Two protons and four neutrons in the 0d5/2 shell with an attraction in J = 2 pairs alone: bounds on the lowest I = 5, T = 1 level

Two protons and four neutrons occupy one j = 5/2 orbit, a finite basis of 12 states. In MeV,
H = −n₂,
where n_J counts the pairs of angular momentum J = 0, …, 5 (isospin 1 for even J, 0 for odd). The lowest level thus has as many J = 2 pairs as its quantum numbers permit. Bound E, the lowest of the two levels with total spin I = 5 and isospin T = 1.

Bounds are rounded outwards (lower ones down, upper ones up). Gaps and percentages come from the printed numbers.

⟨H⟩ depends only on the mean n_J ≥ 0, so minimizing it under any conditions that every state obeys bounds E from below. There are 6·5/2 = 15 pairs, so E ≥ 15·(−1) = −15. Written as a sum over pairs, T² fixes Y = n₀ + n₂ + n₄ at T(T + 1)/2 + 3·6·4/8 = 10. Likewise I² fixes X = 2 n₁ + 6 n₂ + 12 n₃ + 20 n₄ + 30 n₅ at I(I + 1) + 6·4·j(j + 1) = 30 + 210 = 240. These sum rules give −7.86, at n₂ = 55/7, n₄ = 15/7 and n₅ = 5.

The square of the rank-k multipole operator (k = 2, …, 5) can't be negative. Recoupled into pairs, it is G_k = 6 + 2 Σ R_k(J) n_J ≥ 0, with R_k(J) = −6(−1)^J{5/2 5/2 J; 5/2 5/2 k} (a 6j symbol). The isovector one (k ≥ 1) is G′_k = 18 + 2 (Σ_(J even) − 3 Σ_(J odd)) R_k(J) n_J ≥ 0. The SO(5) quasi-spin Casimir gives n₀ = [(6 − v)(12 − v)/4 + t(t + 1) − 2]/6 at seniority v and reduced isospin t. State counting allows (v, t) = (4, 1) and (4, 0), with n₀ = 2/3 and 1/3, so 1/3 ≤ n₀ ≤ 2/3.

Of these 11 inequalities the minimum violates three. Each step imposes the violated one that raises the bound most. Bounds come from the unrounded minima.
1. G′₁ = 18 − (70 n₀ − 186 n₁ + 46 n₂ − 66 n₃ − 10 n₄ + 150 n₅)/35 is −92/7 there. Imposing G′₁ ≥ 0 gives E ≥ −5.81, at n₂ = 325/56, n₃ = 115/72, n₄ = 235/56 and n₅ = 245/72. In its place, G₄ (which was −2.3) would give −6.85 and n₀ ≥ 1/3 would give −7.39.
2. Imposing n₀ ≥ 1/3 gives E ≥ −5.33, at n₀ = 1/3, n₂ ≈ 5.33, n₃ = 115/72, n₄ = 243/56 and n₅ = 245/72.
Now all 11 hold. The linear program's multipliers give a certificate, in which no term after the first is negative in this sector. Using Σ n_J = 15,
H = −895/168 + (5/32) G′₁ + (10/7) (n₀ − 1/3) − (5/28) (Y − 10) + (3/56) (X − 240) ≥ −895/168.
Leaving out one group at a time, the linear program falls to −6.71 without the G′_k and to −5.81 without seniority, and can spare the even-rank G_k or the odd-rank G_k.

Trial states in this sector bound E from above. One of greatest G₂, with n_J ≈ 0.56, 0.92, 3.26, 1.53, 6.18, 2.55, gives E ≤ −3.26. The best I = 5, T = 1 vector in 8 determinants (8 ms), with n_J ≈ 0.33, 0.63, 4.06, 1.61, 5.61, 2.77, gives E ≤ −4.05. The best vector's excess of 1.28 MeV over −5.33 comes from the certificate's terms (multiplier times value in the unrounded state), led by (5/32)·8.11 for G′₁ (99%). The other 1% is rounding.

For O of the form a†a†a† (T1) or a†a†a (T2), the three-body terms of O†O + OO† ≥ 0 cancel, which leaves 25 matrix conditions on the n_J, of size ≤ 6. Step 2 violates six, above all T2 at rank 5/2 and isospin 1/2. That one implies −7 n₀ + 40 n₁ − 3 n₂ + 9 n₃ + 4 n₄ − 6 n₅ ≥ 0, where step 2 has −7.0, and this cut alone gains nothing. With all 25, a minimum (uncertified) has n_J ≈ 0.33, 0.39, 4.91, 1.32, 4.76, 3.29.
conditions | E ≥ | gap | time
sum rules | −7.86 | 529% | <1 ms
linear program | −5.33 | 178% | 1 ms
+ T1 | −5.01 | 133% | 20 ms
+ T2 | −4.91 | 119% | 40 ms
Gaps to the upper bound are shares of the 0.72 MeV of binding below −3.33, the mean energy of all T = 1 states. So −4.91 ≤ E ≤ −4.05 MeV, with the lower bound from the T2 row, whose own certificate isn't printed.

Nearby spins have these numbers of levels, two lower bounds and upper bound.
I | levels | linear program | + T1, T2 | E ≤
1 | 1 | −6.36 | −5.51 | −4.86
2 | 5 | −6.62 | −5.84 | −5.54
3 | 3 | −6.30 | −5.76 | −4.75
4 | 5 | −5.87 | −5.39 | −4.81
5 | 2 | −5.33 | −4.91 | −4.05
6 | 3 | −4.69 | −4.24 | −3.80
7 | 1 | −3.46 | −3.14 | −2.40
8 | 1 | −3.08 | −2.34 | −2.30
The lowest T = 1 level lies at or below −5.54. Run on all 9 possible spins, listed or not, the linear program leaves I ≤ 4 for it, the least bound among the rest being −5.33 at I = 5. Adding T1 and T2 leaves I = 0, 2 or 3, the least bound among the rest being −5.51 at I = 1.